Spin conditions in density-matrix bounds: OsH, (9e, 7o)

The bond length is set to 1.59 Å. H is the Coulomb Hamiltonian of 9 electrons in the 7 natural orbitals of a CASSCF/def2-SVP (core potential on Os) solution, averaged equally over ⁴A₂ and ²B₂, with 4 inner orbitals (2 a₁, 1 b₁, 1 b₂) kept full. This finite model is defined by its integrals in double precision, and its lower bounds say nothing about the continuum.

Orbitals (C2v labels; main atomic weights):
1 (a₁): σ; H 1s 61%, Os 5d 25%
2 (b₁), 3 (b₂): Os 5dπ
4 (a₁): on Os; Os 5d 67%, Os 6s 33%
5 (a₂): Os 5dδ
6 (a₁): on Os; Os 5d 81%, Os 6s 19%
7 (a₁): σ*; H 1s 37%, Os 6s 33%

The determinant Φ with occupations |2221110⟩ and unpaired spins up lies at −90.3558 hartree. E is H's lowest quartet eigenvalue, in millihartree (mEh) from there, and −E will be called the correlation energy. How much does each way of imposing the spin tighten the lower bound, and can the bounds order the quartet and the doublet of this H?

Energy bounds are rounded outwards (lower ones down, upper ones up). The gaps and percentages that follow come from the printed numbers.

⟨H⟩ is linear in the one- and two-electron density matrices (the moments), so its minimum under conditions that every state obeys is a lower bound, here certified in interval arithmetic. The minimizing moments are called the optimum. With annihilators a, occupations n = a†a and their total N, ⟨B†B⟩ ≥ 0 for any linear combination B of monomials aa (D), a†a† (Q) or a†a (G). For aaa (T1) or a†aa (T2), the three-electron terms cancel in ⟨B†B + BB†⟩ ≥ 0. T2′ is ⟨B†B + CC†⟩ ≥ 0, where C is of type a†aa and B adds single annihilators to it.

Full CI (60 ⁴A₂ functions) gives a state Ψ with the leading weights |2221110⟩ 0.896, |2111220⟩ 0.042, |2112210⟩ 0.034, |0221112⟩ 0.018, |1221111⟩ 0.0043, |0111222⟩ 0.00085 and occupations 1.954, 1.920, 1.920, 1.035, 1.079, 1.044, 0.048. Ψ proves E ≤ −30.534 and is numerically exact, so a lower bound's gap to that is its own slack. The lowest doublet (²B₂, led by |2122110⟩ 0.434, |2211210⟩ 0.395) is at most 4.418 and the lowest sextet (⁶A₁, led by |2112111⟩ 0.508, |2111121⟩ 0.462) is at most 211.1.

With only ⟨X(N − 9)⟩ = 0, for X = 1 or a†a, every spin is admitted. ⟨X(S_z − 3/2)⟩ = 0 admits every S ≥ 3/2. ⟨S²⟩ = 15/4 on spin-averaged moments admits mixtures, such as 5/8 doublet and 3/8 sextet (5/8×3/4 + 3/8×35/4 = 15/4). Those trial states give 5/8×4.418 + 3/8×211.1 ≈ 81.9, which is above E, so this mixture does no harm. One can also fix ⟨S²⟩ together with any S_z of the quartet. In the top component, S_z = 3/2, which is Ψ's and has 6 ↑ and 3 ↓ electrons, ⟨S₋S₊⟩ = 15/4 − 3/2×5/2 = 0, so ⟨XS₊⟩ = 0 as well.

Lower bounds on E, with gaps over the correlation energy:
imposed | moments | DQG | DQG+T1 | DQG+T1+T2′ | seconds | ⟨S²⟩ at DQG
no spin | 215 | −46.93 (54%) | −44.07 (44%) | −32.140 (5.3%) | 0.08/0.2/0.8 | 3.51
S², averaged | 215 | −46.37 (52%) | −43.13 (41%) | −32.036 (4.9%) | 0.08/0.1/0.7 | 3.75
S_z = 3/2 alone | 513 | −32.012 (4.8%) | −30.800 (0.87%) | −30.552 (0.059%) | 0.3/0.6/3.5 | 3.75
S², S_z = 1/2 | 513 | −45.33 (48%) | −42.01 (38%) | −30.951 (1.4%) | 0.3/0.5/3.2 | 3.75
S², S_z = 3/2, S₊ | 513 | −31.997 (4.8%) | −30.775 (0.79%) | −30.549 (0.049%) | 0.3/0.5/3.6 | 3.75

The top component closes 91% of the averaged DQG gap.

Even in the top component, the DQG optimum violates T1, for example on orbitals 1 [σ], 3 [Os 5dπ], 6 [on Os] and 7 [σ*]. Take B₁ = a₇↓a₆↓a₃↓ and B₂ = a₇↓a₃↓a₁↓ (braces are anticommutators).
rounded mean of | Ψ | DQG
{B₁†, B₁} = n₃↓n₆↓n₇↓ + (1−n₃↓)(1−n₆↓)(1−n₇↓) = 1 − n₃↓ − n₆↓ − n₇↓ + n₃↓n₆↓ + n₃↓n₇↓ + n₆↓n₇↓ | 0.034 | 0.048
{B₂†, B₂} = n₁↓n₃↓n₇↓ + (1−n₁↓)(1−n₃↓)(1−n₇↓) | 0.001 | 0.002
{B₁†, B₂} = −[n₃↓n₇↓ − (1−n₃↓)(1−n₇↓)]a†₆↓a₁↓ = (1 − n₃↓ − n₇↓)a†₆↓a₁↓ | −0.002 | −0.019
In the last column the cross term's size exceeds the Cauchy–Schwarz limit √(0.048×0.002) = 0.010. For B = B₁ + 2B₂, ⟨B†B + BB†⟩ = 0.048 + 4×0.002 − 4×0.019 = −0.020, against 0.030 in Ψ. Alone, this 2×2 block gives E ≥ −31.972, closing 1.7% of the gap.

There too, the DQG optimum violates T2, for example on orbitals 1 [σ] and 3 [Os 5dπ]. For B = a†₁↓a₃↓a₁↑, {B†, B} = n₁↑(1−n₁↓)n₃↓ + (1−n₁↑)n₁↓(1−n₃↓) = n₁↓ − n₁↑n₁↓ + n₁↑n₃↓ − n₁↓n₃↓ has the mean 0.005 in Ψ, but −0.002 in that optimum. Alone, this inequality gives E ≥ −31.992, closing 0.3% of the gap.

With averaged moments, the DQG optimum violates T1, for example on orbitals 1 [σ], 2 [Os 5dπ] and 7 [σ*]. Take B₁ = a₇↑a₂↓a₁↑ and B₂ = a₇↑a₂↑a₁↓.
rounded mean of | averaged Ψ | DQG
{B₁†, B₁} = n₁↑n₂↓n₇↑ + (1−n₁↑)(1−n₂↓)(1−n₇↑) = 1 − n₁↑ − n₂↓ − n₇↑ + n₁↑n₂↓ + n₁↑n₇↑ + n₂↓n₇↑ | 0.003 | −0.001
{B₂†, B₂} = n₁↓n₂↑n₇↑ + (1−n₁↓)(1−n₂↑)(1−n₇↑) | 0.002 | −0.002
{B₁†, B₂} = [n₇↑ + (1−n₇↑)]a†₁↑a†₂↓a₂↑a₁↓ = a†₁↑a†₂↓a₂↑a₁↓ | 0.000 | 0.005
The last column's −0.002 for B₂ is already impossible, and the cross term makes it worse. For B = B₁ − B₂, ⟨B†B + BB†⟩ = −0.001 − 0.002 − 2×0.005 = −0.013, against 0.005 in the averaged Ψ.

The doublet is bounded with averaged moments and ⟨S²⟩ = 3/4. With the top component's bounds and the two trial energies, that encloses its height above the quartet.
conditions | doublet ≥ | at least | at most
DQG | −24.2 | −24.2 − (−30.534) = 6.334 | 4.418 − (−31.997) = 36.415
DQG+T1 | −21.3 | −21.3 − (−30.534) = 9.234 | 4.418 − (−30.775) = 35.193
DQG+T1+T2′ | −2.21 | −2.21 − (−30.534) = 28.324 | 4.418 − (−30.549) = 34.967
DQG proves that the quartet is the lower of the two in these orbitals, and the last rung pins the splitting to a width of 6.643, or 19% of the trial energies' difference.